Density-matrix bounds for silacyclopropenylidene (C₂H₂Si) as the C1–C2 bond stretches, (6e, 6o)

The model geometry is planar C2v, with these bond lengths in Å: C1–C2 1.35; each Si–C 1.83; C1–H1, C2–H2 1.09. Angle: H1–C1–C2 136°. From there C1–C2 is set to r = 1.2, 1.35, 1.5, 1.6, 1.8, 1.9 and 2.1 Å, with the other exactly given coordinates fixed. At each point H is the Coulomb Hamiltonian of 6 electrons in the 6 natural orbitals of a ¹A₁ CASSCF/cc-pVDZ solution, with 11 inner orbitals (6 a₁, 1 b₁, 4 b₂) kept full. This finite model is defined by its integrals in double precision, and its lower bounds say nothing about the continuum.

Orbitals at 1.35 Å (C2v labels; main atomic weights):
1 (a₁): σ(C1–C2); C 2p 82%, C 2s 14%
2 (b₁): π(C–C, Si–C); C 2p 87%, Si 3p 12%
3 (a₁): on Si; Si 3s 65%, Si 3p 32%
4 (b₁): Si 3pπ
5 (a₂): π*(C1–C2); C 2p 100%
6 (b₂): σ*(C1–C2); C 2p 59%, C 2s 36%

E(r) is H's lowest singlet eigenvalue, in millihartree (mEh) from −365.748 hartree. The correlation energy will mean its depth below the restricted Hartree–Fock solution of H that is reached from Φ, the closed-shell determinant of these orbitals with most weight in that state. How do the lower bounds hold up along this path, and do MP2 or coupled cluster fall below them?

Energy bounds are rounded outwards (lower ones down, upper ones up), and MP2, CCSD and CCSD(T) energies towards E. The bounds' gaps, and the percentages that follow, come from the printed numbers.

⟨H⟩ is linear in the one- and two-electron density matrices (the moments), so its minimum under conditions that every state obeys is a lower bound, here certified in interval arithmetic. The minimizing moments are called the optimum. With annihilators a, occupations n = a†a and their total N, ⟨B†B⟩ ≥ 0 for any linear combination B of monomials aa (D), a†a† (Q) or a†a (G). For aaa (T1) or a†aa (T2), the three-electron terms cancel in ⟨B†B + BB†⟩ ≥ 0. The moments are spin-invariant, and obey the sum rules ⟨X(N − 6)⟩ = ⟨XS_z⟩ = 0 for X = 1 or a†a.

Full CI gives the trial state Ψ (¹A₁), which is numerically exact, so the gaps below are the lower bounds' own slack.
r | natural occupations | weight of Φ | correlation energy | E ≤
1.2 Å | 1.99 1.96 1.94 0.06 0.04 0.01 | 0.95 | 56.2 | −29.725
1.35 Å | 1.98 1.95 1.94 0.06 0.05 0.02 | 0.94 | 64.1 | −63.970
1.5 Å | 1.97 1.94 1.93 0.07 0.06 0.03 | 0.93 | 73.5 | −52.319
1.6 Å | 1.96 1.94 1.92 0.08 0.06 0.04 | 0.91 | 80.5 | −33.809
1.8 Å | 1.95 1.93 1.88 0.11 0.07 0.06 | 0.89 | 96.5 | 9.678
1.9 Å | 1.95 1.91 1.86 0.14 0.09 0.06 | 0.87 | 106 | 30.425
2.1 Å | 1.94 1.85 1.81 0.19 0.15 0.06 | 0.82 | 126 | 65.47

Lower bounds, with each gap as a share of the correlation energy:
r | DQ | DQG | DQG+T1 | DQG+T1+T2
1.2 Å | −112.9 (148%) | −31.665 (3.5%) | −30.081 (0.63%) | −29.752 (0.048%)
1.35 Å | −172.5 (169%) | −66.80 (4.4%) | −64.555 (0.91%) | −64.047 (0.12%)
1.5 Å | −197.4 (197%) | −56.31 (5.4%) | −53.313 (1.4%) | −52.513 (0.26%)
1.6 Å | −210.4 (219%) | −38.75 (6.1%) | −35.207 (1.7%) | −34.139 (0.41%)
1.8 Å | −259 (278%) | 2.41 (7.5%) | 7.11 (2.7%) | 8.878 (0.83%)
1.9 Å | −287 (299%) | 21.79 (8.1%) | 27.08 (3.2%) | 29.277 (1.1%)
2.1 Å | −323 (308%) | 53.89 (9.2%) | 60.37 (4.0%) | 63.46 (1.6%)
mean seconds | 0.04 | 0.07 | 0.1 | 0.4

Next is the DQG optimum, uncertified. An eigenvalue is the least value of a condition's mean square over B with coefficients of norm 1 (– if above −10⁻⁵).
r | DQG gap | largest difference from Ψ's occupations | T1 eigenvalue | T2 eigenvalue | gap closed by T1
1.2 Å | 1.940 | 0.0037 | −0.012 | −0.024 | 82%
1.35 Å | 2.83 | 0.0061 | −0.012 | −0.025 | 79%
1.5 Å | 3.991 | 0.010 | −0.013 | −0.026 | 75%
1.6 Å | 4.941 | 0.013 | −0.015 | −0.029 | 72%
1.8 Å | 7.268 | 0.021 | −0.016 | −0.033 | 65%
1.9 Å | 8.635 | 0.025 | −0.017 | −0.035 | 61%
2.1 Å | 11.58 | 0.033 | −0.020 | −0.037 | 56%

At 1.35 Å, Ψ has the leading weights |222000⟩ 0.938, |220200⟩ 0.028, |202020⟩ 0.019 (digits are occupations of that point's natural orbitals, in order). The DQG optimum violates T1, for example on orbitals 2 [π(C–C, Si–C)], 3 [on Si] and 4 [Si 3pπ]. Take B₁ = a₃↓a₃↑a₂↑ and B₂ = a₄↓a₄↑a₂↑ (braces are anticommutators).
rounded mean of | Ψ | DQG
{B₁†, B₁} = n₂↑n₃↑n₃↓ + (1−n₂↑)(1−n₃↑)(1−n₃↓) = 1 − n₂↑ − n₃↑ − n₃↓ + n₂↑n₃↑ + n₂↑n₃↓ + n₃↑n₃↓ | 0.947 | 0.974
{B₂†, B₂} = n₂↑n₄↑n₄↓ + (1−n₂↑)(1−n₄↑)(1−n₄↓) | 0.052 | 0.022
{B₁†, B₂} = [n₂↑ + (1−n₂↑)]a†₃↑a†₃↓a₄↓a₄↑ = a†₃↑a†₃↓a₄↓a₄↑ | −0.168 | −0.169
In the last column the cross term's size exceeds the Cauchy–Schwarz limit √(0.974×0.022) = 0.146. For B = B₁ + 5B₂, ⟨B†B + BB†⟩ = 0.974 + 25×0.022 − 10×0.169 = −0.166, against 0.567 in Ψ. Alone, this 2×2 block gives E ≥ −66.77, closing 1.1% of the gap.

That optimum also violates T2, for example on orbitals 3 [on Si], 4 [Si 3pπ] and 5 [π*(C1–C2)]. Take B₁ = a†₃↓a₅↑a₄↓ and B₂ = a†₄↑a₅↑a₃↑.
rounded mean of | Ψ | DQG
{B₁†, B₁} = (1−n₃↓)n₄↓n₅↑ + n₃↓(1−n₄↓)(1−n₅↑) = n₃↓ − n₃↓n₄↓ − n₃↓n₅↑ + n₄↓n₅↑ | 0.948 | 0.974
{B₂†, B₂} = n₃↑(1−n₄↑)n₅↑ + (1−n₃↑)n₄↑(1−n₅↑) | 0.052 | 0.022
{B₁†, B₂} = [n₅↑ + (1−n₅↑)]a†₄↑a†₄↓a₃↓a₃↑ = a†₄↑a†₄↓a₃↓a₃↑ | −0.168 | −0.169
In the last column the cross term's size exceeds the Cauchy–Schwarz limit √(0.974×0.022) = 0.146. For B = B₁ + 5B₂, ⟨B†B + BB†⟩ = 0.974 + 25×0.022 − 10×0.169 = −0.166, against 0.568 in Ψ. Alone, this 2×2 block gives E ≥ −66.77, closing 1.1% of the gap.

At 2.1 Å, where the DQG gap is largest in mEh, Ψ has the leading weights |222000⟩ 0.820, |220200⟩ 0.058, |211110⟩ 0.040. The DQG optimum violates T1, for example on orbitals 2 [σ(C1–C2)], 3 [π(C–C, Si–C)], 4 [π*(C1–C2)] and 5 [σ*(C1–C2)]. Take B₁ = a₄↓a₄↑a₂↑ and B₂ = a₅↑a₄↑a₃↓.
rounded mean of | Ψ | DQG
{B₁†, B₁} = n₂↑n₄↑n₄↓ + (1−n₂↑)(1−n₄↑)(1−n₄↓) = 1 − n₂↑ − n₄↑ − n₄↓ + n₂↑n₄↑ + n₂↑n₄↓ + n₄↑n₄↓ | 0.101 | 0.111
{B₂†, B₂} = n₃↓n₄↑n₅↑ + (1−n₃↓)(1−n₄↑)(1−n₅↑) | 0.006 | −0.002
{B₁†, B₂} = [n₄↑ + (1−n₄↑)]a†₂↑a†₄↓a₅↑a₃↓ = a†₂↑a†₄↓a₅↑a₃↓ | 0.022 | 0.035
The last column's −0.002 for B₂ is already impossible, and the cross term makes it worse. For B = B₁ − 2B₂, ⟨B†B + BB†⟩ = 0.111 − 4×0.002 − 4×0.035 = −0.037, against 0.037 in Ψ. Alone, this 2×2 block gives E ≥ 54.81, closing 7.9% of the gap.

That optimum also violates T2, for example on orbitals 1 [on Si], 4 [π*(C1–C2)] and 6 [π*(Si–C)]. For B = a†₄↓a₆↑a₁↑, {B†, B} = n₁↑(1−n₄↓)n₆↑ + (1−n₁↑)n₄↓(1−n₆↑) = n₄↓ − n₁↑n₄↓ + n₁↑n₆↑ − n₄↓n₆↑ has the mean 0.002 in Ψ, but −0.011 in that optimum. Alone, this inequality gives E ≥ 54.47, closing 5.0% of the gap.

MP2, CCSD (iterated from the CISD amplitudes) and CCSD(T) are floating-point values for the same H, on the restricted Hartree–Fock solution that Φ relaxes to.
r | HOMO–LUMO gap (hartree) | MP2 | CCSD | CCSD(T)
1.2 Å | 0.56 | −12.4 | −29.537 | −29.631
1.35 Å | 0.56 | −44.9 | −63.62 | −63.784
1.5 Å | 0.56 | −31.5 | −51.68 | −51.96
1.6 Å | 0.53 | −11.9 | −32.87 | −33.26
1.8 Å | 0.46 | 33.3 | 11.60 | 10.88
1.9 Å | 0.42 | 54.6 | 33.0 | 32.13
2.1 Å | 0.36 | 89.8 | 70.0 | 68.6
All the values shown lie above the upper bounds, and so above E.

One point's lower bound and another's upper bound enclose E(2.1 Å) − E(1.35 Å), which the trial energies put at 129.44.
conditions | at least | at most | width over that
DQG | 53.89 − (−63.970) = 117.86 | 65.47 − (−66.80) = 132.27 | 11%
DQG+T1 | 60.37 − (−63.970) = 124.34 | 65.47 − (−64.555) = 130.025 | 4.4%
DQG+T1+T2 | 63.46 − (−63.970) = 127.43 | 65.47 − (−64.047) = 129.517 | 1.6%
DQG proves that 1.35 Å is the lowest of these points in this orbital space, whereas DQ cannot rule out 1.2 Å, 1.5 Å, 1.6 Å, 1.8 Å, 1.9 Å or 2.1 Å.